Weighted clusters for the spin-1 bilinear-biquadratic model on the rectangular lattice, J = (1, 0.5), b = −0.5

Spins 1 sit on the infinite rectangular lattice (a square lattice of coupled chains). Its 2D cell has one site (A), and A(1,0) is A shifted by (1,0) cells. Each cell's two bonds form two symmetry classes:
class 1, J₁ = 1: A–A(1,0) (making chains)
class 2, J₂ = 0.5: A–A(0,1) (making chains)
H = Σ J [Sᵢ·Sⱼ + b (Sᵢ·Sⱼ)²] counts each bond once, with b = −0.5 and ħ = 1. Bound the ground-state energy per site, e.

Bounds are rounded outwards (lower ones down, upper ones up). Unless stated otherwise, gaps and percentages come from the printed numbers.

Let c₁, c₂ be the means of ⟨S·S⟩ over each class and q₁, q₂ those of ⟨(S·S)²⟩ over each class. Then e = c₁ + 0.5 c₂ − 0.5 q₁ − 0.25 q₂. One bond has S·S = −2, −1, 1 at total spin 0, 1, 2, with levels −4, −1.5, 0.5 in class 1; −2, −0.75, 0.25 in class 2. Term by term, e ≥ −4 − 2 = −6.0000.

Any state bounds e from above. These repeat a unit along the given cell vectors, perhaps with commuting or disjoint gates on top, so that interval arithmetic can evaluate them on the infinite lattice.
optimized unit | repeated by | e ≤
two unentangled spins | (1,1) (1,−1) | −3 + 10⁻⁶
one 10-site cluster | (3,−1) (1,3) | −3.3306
one 8-site cluster joined by two 3-site gates | (2,2) (2,−2) | −3.4196

For Anderson's cluster bound, spread one cell's total couplings, 1 for c₁, 0.5 for c₂, −0.5 for q₁ and −0.25 for q₂, over the matching terms in a cluster, to make an operator W. Averaged over its symmetry copies, ⟨W⟩ = e in the ground state, so e ≥ λ for its lowest eigenvalue λ. The weights can be tuned, and other terms added with weights that cancel over equivalent places, since neither changes that average. These are six of 29 clusters tried with tuned weights, each the best trade-off of bound and simplicity in its size range, except V, picked as a weaker contrast:
I, a class-2 bond with two of its six neighbours: A, A(0,1), A(−1,0), A(1,0)
II, A with its four neighbours: A, A(0,1), A(0,−1), A(1,0), A(−1,0)
III, A with its four neighbours and two further sites: A, A(0,1), A(0,−1), A(1,0), A(−1,0), A(2,0), A(−2,0)
IV, a class-1 bond with its six neighbours: A, A(1,0), A(−1,0), A(2,0), A(0,1), A(0,−1), A(1,1), A(1,−1)
V, a class-2 bond with two of its six neighbours and four further sites: A, A(0,1), A(0,−1), A(0,2), A(1,−1), A(−1,−1), A(1,2), A(−1,2)
VI, a class-1 bond with its six neighbours and two further sites: A, A(1,0), A(−1,0), A(2,0), A(−2,0), A(3,0), A(0,1), A(0,−1), A(1,1), A(1,−1)

The table has certified lower bounds on e, with the number of free weights in brackets. The gap is from a row's best bound to the best trial state's energy, relative to 2.4196, that state's depth below the infinite-temperature energy −1.
cluster | sites | bonds by class | equal weights | tuned weights | added pair terms | added four-site terms | gap | seconds
I | 4 | 2+1 | −3.8616 | none free | none free | none free | 18% | <0.1
II | 5 | 2+2 | −3.7246 | none free | none free | none free | 13% | 0.1
III | 7 | 4+2 | −4.0399 | −3.6884 (2) | −3.6879 (4) | none free | 11% | 0.6
IV | 8 | 5+4 | −4.0055 | −3.6952 (4) | −3.6808 (6) | −3.6808 (9) | 11% | 1
V | 8 | 4+3 | −3.9738 | −3.8543 (2) | −3.8153 (4) | none free | 16% | 0.6
VI | 10 | 7+4 | −3.9813 | −3.6459 (6) | −3.6361 (14) | not run | 8.9% | 15
On VI, tuned weights close 60% of the gap from −3.9813 and added pair terms 1.7%. The 7 sites of III beat the 8 of V by 0.1274.

Number the sites of VI from 1 to 10. Each row's terms share its weight evenly.
for | terms | equal weight | mean in a ground state of that W | tuned weight
c₁ | 1–2 | 1/7 | −1.275 | 0.5
c₁ | 1–3, 2–4 | 2/7 | −0.777 | 0.53
c₁ | 3–5, 4–6 | 2/7 | −1.870 | 0.04
c₁ | 7–9, 8–10 | 2/7 | −1.655 | −0.07
c₂ | 1–7, 1–8, 2–9, 2–10 | 0.5 | −1.131 | 0.5
q₁ | 1–2 | −1/14 | 2.481 | −0.15
q₁ | 1–3, 2–4 | −1/7 | 1.931 | −0.21
q₁ | 3–5, 4–6 | −1/7 | 3.654 | −0.07
q₁ | 7–9, 8–10 | −1/7 | 3.168 | −0.07
q₂ | 1–7, 1–8, 2–9, 2–10 | −0.25 | 2.308 | −0.25
Equal weights let c₁ be −1.870 on 3–5 but −0.777 on the equivalent 1–3. Tuning gives these two terms the weights 0.020 and 0.27, and both means become −1.317 in a mixture of the tuned W's lowest states. For total Sᶻ = 0, 1, 2, 3, 4, W's lowest levels are −3.6460, −3.6273, −3.5953, −3.5435, −3.4785, and no other sector goes below the least of them. With these rounded weights, interval Cholesky factorization proves W ≥ −3.6460, so e ≥ −3.6460. The table's −3.6459 comes from a separate certificate, with the weights tuned to seven decimals.

That optimum still tells apart operators that the lattice makes equivalent. Added terms equalize the sets (a) and (b) in turn, each the best of up to four tried, using two of the eight further free weights.
set | added terms | mean just before its turn | weight
(a) | S·S on 1–6, 2–5 | −0.826 | 0.04
(a) | S·S on 3–4 | −0.985 | −0.04
(b) | S·S on 1–9, 1–10, 2–7, 2–8 | 0.918 | −0.29
(b) | S·S on 3–7, 3–8, 4–9, 4–10 | 0.939 | 0.29
The ten earlier weights are now 0.47, 0.57, 0.04, −0.08, 0.5, −0.2, −0.19, −0.04, −0.07, −0.25. With this rounding, W ≥ −3.6368, so e ≥ −3.6368, a gain of 0.0092. With unrounded weights, the two steps bring 66% and 34% of the gain. The table's −3.6361 comes from a separate certificate, with all 14 free weights tuned to seven decimals.

The best lower bound is the table's entry for VI with added pair terms, whose certificate isn't printed. So −3.6361 ≤ e ≤ −3.4196, which is 0.4196 to 0.6361 below the unentangled state's −3. Diagonalizing 12 sites with periods (4,0) (1,3) gives an uncertified −3.5969.
uncertified mean | optimum of cluster VI | best trial state | difference × coefficient in e
c₁ | −1.3091 | −1.2694 | 0.0397
c₂ | −1.0841 | −0.8991 | 0.0925
q₁ | 2.4902 | 2.4275 | 0.0314
q₂ | 2.1590 | 1.9478 | 0.0528
The last column adds up to 0.2164, which differs from cluster VI's gap of 0.2165 owing to rounding.

Retuning cluster III, without added terms, at other values of b gives these bounds, beside its uncertified means:
b | e ≥ | c₁ | c₂ | q₁ | q₂
−1.1 | −5.8937 | −1.31 | −1.00 | 2.63 | 2.16
−0.9 | −5.1536 | −1.32 | −1.02 | 2.61 | 2.16
−0.7 | −4.4181 | −1.33 | −1.04 | 2.59 | 2.16
−0.3 | −2.9664 | −1.35 | −1.09 | 2.51 | 2.15
−0.1 | −2.2551 | −1.35 | −1.11 | 2.46 | 2.13
0.3 | −0.8859 | −1.32 | −1.11 | 2.27 | 2.04
Used as a trial state at another b, the original ground state has energy e + (q₁ + 0.5 q₂)(b + 0.5), which can't be below that row's bound. Since e ≤ −3.4196, b = 0.3 gives q₁ + 0.5 q₂ ≥ (−0.8859 + 3.4196)/0.8 ≥ 3.167 and b = −1.1 gives q₁ + 0.5 q₂ ≤ (−5.8937 + 3.4196)/(−0.6) ≤ 4.124.